Two-electron density-matrix bounds for doublet ScCO, (3e, 8o)

The model geometry, chosen for the doublet, is linear, with these bond lengths in Å: Sc–C 2.06; C–O 1.18. H is the Coulomb Hamiltonian of 3 electrons in the 8 natural orbitals of a ²A₂ CASSCF/cc-pVDZ solution, with 16 inner orbitals (10 a₁, 3 b₁, 3 b₂) kept full. This finite model is defined by its integrals in double precision, and its lower bounds say nothing about the continuum.

Orbitals (C2v labels; main atomic weights; outer means beyond the valence shells):
1 (a₁): Sc 4sσ
2 (b₁), 3 (b₂): π(Sc–C); Sc 3d 64%, C 2p 21%
4 (b₁), 5 (b₂): π*(Sc–C, C–O); C 2p 42%, Sc 3d 34%, non-valence 13%
6 (a₁): outer Sc sσ
7 (a₁), 8 (a₂): Sc 3dδ

The determinant Φ with occupations |12000000⟩ and unpaired spins up lies at −872.4091 hartree. E is H's lowest doublet eigenvalue, in millihartree (mEh) from there, and −E will be called the correlation energy. How closely does each positivity condition bound E, and what does it forbid?

Energy bounds are rounded outwards (lower ones down, upper ones up). The gaps and percentages that follow come from the printed numbers, and are rounded up where marked ≤.

⟨H⟩ is linear in the one- and two-electron density matrices (the moments), so its minimum under conditions that every state obeys is a lower bound, here certified in interval arithmetic. The minimizing moments are called the optimum. With annihilators a, occupations n = a†a and their total N, ⟨B†B⟩ ≥ 0 for any linear combination B of monomials aa (D), a†a† (Q) or a†a (G). For aaa (T1) or a†aa (T2), the three-electron terms cancel in ⟨B†B + BB†⟩ ≥ 0. With S_z = S = 1/2, the sum rules are ⟨X(N↑ − 2)⟩ = ⟨X(N↓ − 1)⟩ = ⟨XS₊⟩ = 0 for X = 1 or a†a. They fix 1 ↑↑, 2 ↑↓ and 0 ↓↓ electron pairs, and 15, 42 and 21 hole pairs. The 804 distinct moments fill blocks of these sizes.
operators | A₁ | A₂ | B₁ | B₂
D, Q, ΔS_z = 0 | 18 | 14 | 16 | 16
D, Q, ΔS_z = ±1 | 5 | 7 | 8 | 8
G, ΔS_z = 0 | 36 | 28 | 32 | 32
G, ΔS_z = ±1 | 18 | 14 | 16 | 16
T1, ΔS_z = ±1/2 | 54 | 58 | 56 | 56
T1, ΔS_z = ±3/2 | 11 | 17 | 14 | 14
T2, ΔS_z = ±1/2 | 186 | 182 | 184 | 184
T2, ΔS_z = ±3/2 | 54 | 58 | 56 | 56

Full CI (41 ²A₂ functions) gives a state Ψ with the leading weights |11100000⟩ 0.920, |10011000⟩ 0.071, |00110100⟩ 0.0028, |01001100⟩ 0.0028, |10000011⟩ 0.0016, |10110000⟩ 0.00060 and occupations 0.994, 0.924, 0.924, 0.075, 0.075, 0.006, 0.002, 0.002. By symmetry Φ has no weight in it, so the correlation energy here includes a change of configuration. Ψ proves E ≤ −66.0837 and is numerically exact, so a lower bound's gap to that is its own slack.

In the ladder, Pauli caps each spin orbital at one electron. An eigenvalue is the least value of a condition's mean square over B with coefficients of norm 1, and the last column has those below −10⁻⁵ of the next two conditions, at each optimum.
conditions | E ≥ | gap | gap over −E | seconds | eigenvalues
D | −100.7 | 34.6163 | 52% | 0.5 | Q −0.44, G −0.50
D+Pauli | −100.7 | 34.6163 | 52% | 0.4 | Q −0.44, G −0.50
DQ | −96.5 | 30.4163 | 46% | 0.6 | G −0.085, T1 −0.071
DG | −66.853 | 0.7693 | 1.2% | 1 | –
DQG | −66.853 | 0.7693 | 1.2% | 1 | T2 −0.0067
DQG+T1 | −66.853 | 0.7693 | 1.2% | 1.9 | T2 −0.0067
DQG+T2 | −66.0838 | 0.0001 | ≤ 0.00016% | 17 | –
DQG+T1+T2 | −66.0838 | 0.0001 | ≤ 0.00016% | 19 | –

The D+Pauli optimum violates Q, for example on orbital 1 [Sc 4sσ]. For B = a†₁↑a†₁↓, B†B = (1−n₁↑)(1−n₁↓) = 1 − n₁↑ − n₁↓ + n₁↑n₁↓ has the mean 0.006 in Ψ, but −0.435 in that optimum. In all, Q closes 12% of the D+Pauli gap. Imposing this inequality alone gives E ≥ −96.5, or 100% of the gain from Q.

The DQ optimum violates G, for example on orbitals 1 [Sc 4sσ] and 2 [π(Sc–C)]. For B = a†₁↑a₂↓, B†B = (1−n₁↑)n₂↓ = n₂↓ − n₁↑n₂↓ has the rounded mean 0.000 in Ψ, but −0.040 in that optimum. In all, G closes 97% of the DQ gap. Imposing this inequality alone gains next to nothing. All of G on these 2 orbitals gains next to nothing.

Q adds next to nothing to DG.

T1 adds next to nothing to DQG.

The DQG optimum violates T2, for example on orbitals 1 [Sc 4sσ], 2, 3 [π(Sc–C)] and 4, 5 [π*(Sc–C, C–O)]. Take B₁ = a†₁↓a₅↑a₄↑ and B₂ = a†₁↓a₃↑a₂↑ (braces are anticommutators).
rounded mean of | Ψ | DQG
{B₁†, B₁} = (1−n₁↓)n₄↑n₅↑ + n₁↓(1−n₄↑)(1−n₅↑) = n₁↓ − n₁↓n₄↑ − n₁↓n₅↑ + n₄↑n₅↑ | 0.614 | 0.610
{B₂†, B₂} = (1−n₁↓)n₂↑n₃↑ + n₁↓(1−n₂↑)(1−n₃↑) | 0.049 | 0.044
{B₁†, B₂} = [(1−n₁↓) + n₁↓]a†₄↑a†₅↑a₃↑a₂↑ = a†₄↑a†₅↑a₃↑a₂↑ | 0.171 | 0.174
In the last column the cross term's size exceeds the Cauchy–Schwarz limit √(0.610×0.044) = 0.164. For B = B₁ − 3B₂, ⟨B†B + BB†⟩ = 0.610 + 9×0.044 − 6×0.174 = −0.038, against 0.029 in Ψ. In all, T2 closes 99.99% of the DQG gap. Imposing this 2×2 block alone gives E ≥ −66.805, or 6.2% of the gain from T2. All of T2 on these 5 orbitals gives E ≥ −66.783, or 9.1% of that gain.

T2 closes 99.99% of the DQG+T1 gap. Its eigenvalue −0.0067 at that optimum belongs to B = 0.96 a†₁↓a₃↑a₂↑ − 0.27 a†₁↓a₅↑a₄↑ + …

The optima's moments, here and above, are uncertified. In this selection, n with no arrow counts both spins, and S is an orbital's spin.
rounded mean of | Ψ | DQG+T1+T2 | DQG+T1 | DQG | DQ
n₁ | 0.994 | 0.994 | 0.991 | 0.991 | 1.000
n₂, n₃ | 0.924 | 0.924 | 0.923 | 0.923 | 0.878
n₄, n₅ | 0.075 | 0.075 | 0.075 | 0.075 | 0.101
n₆ | 0.006 | 0.006 | 0.008 | 0.008 | 0.036
n₇, n₈ | 0.002 | 0.002 | 0.002 | 0.002 | 0.002
S₁·S₂ | −0.460 | −0.460 | −0.455 | −0.455 | −0.319
S₂·S₃ | 0.230 | 0.230 | 0.222 | 0.222 | 0.040

So −66.0838 ≤ E ≤ −66.0837.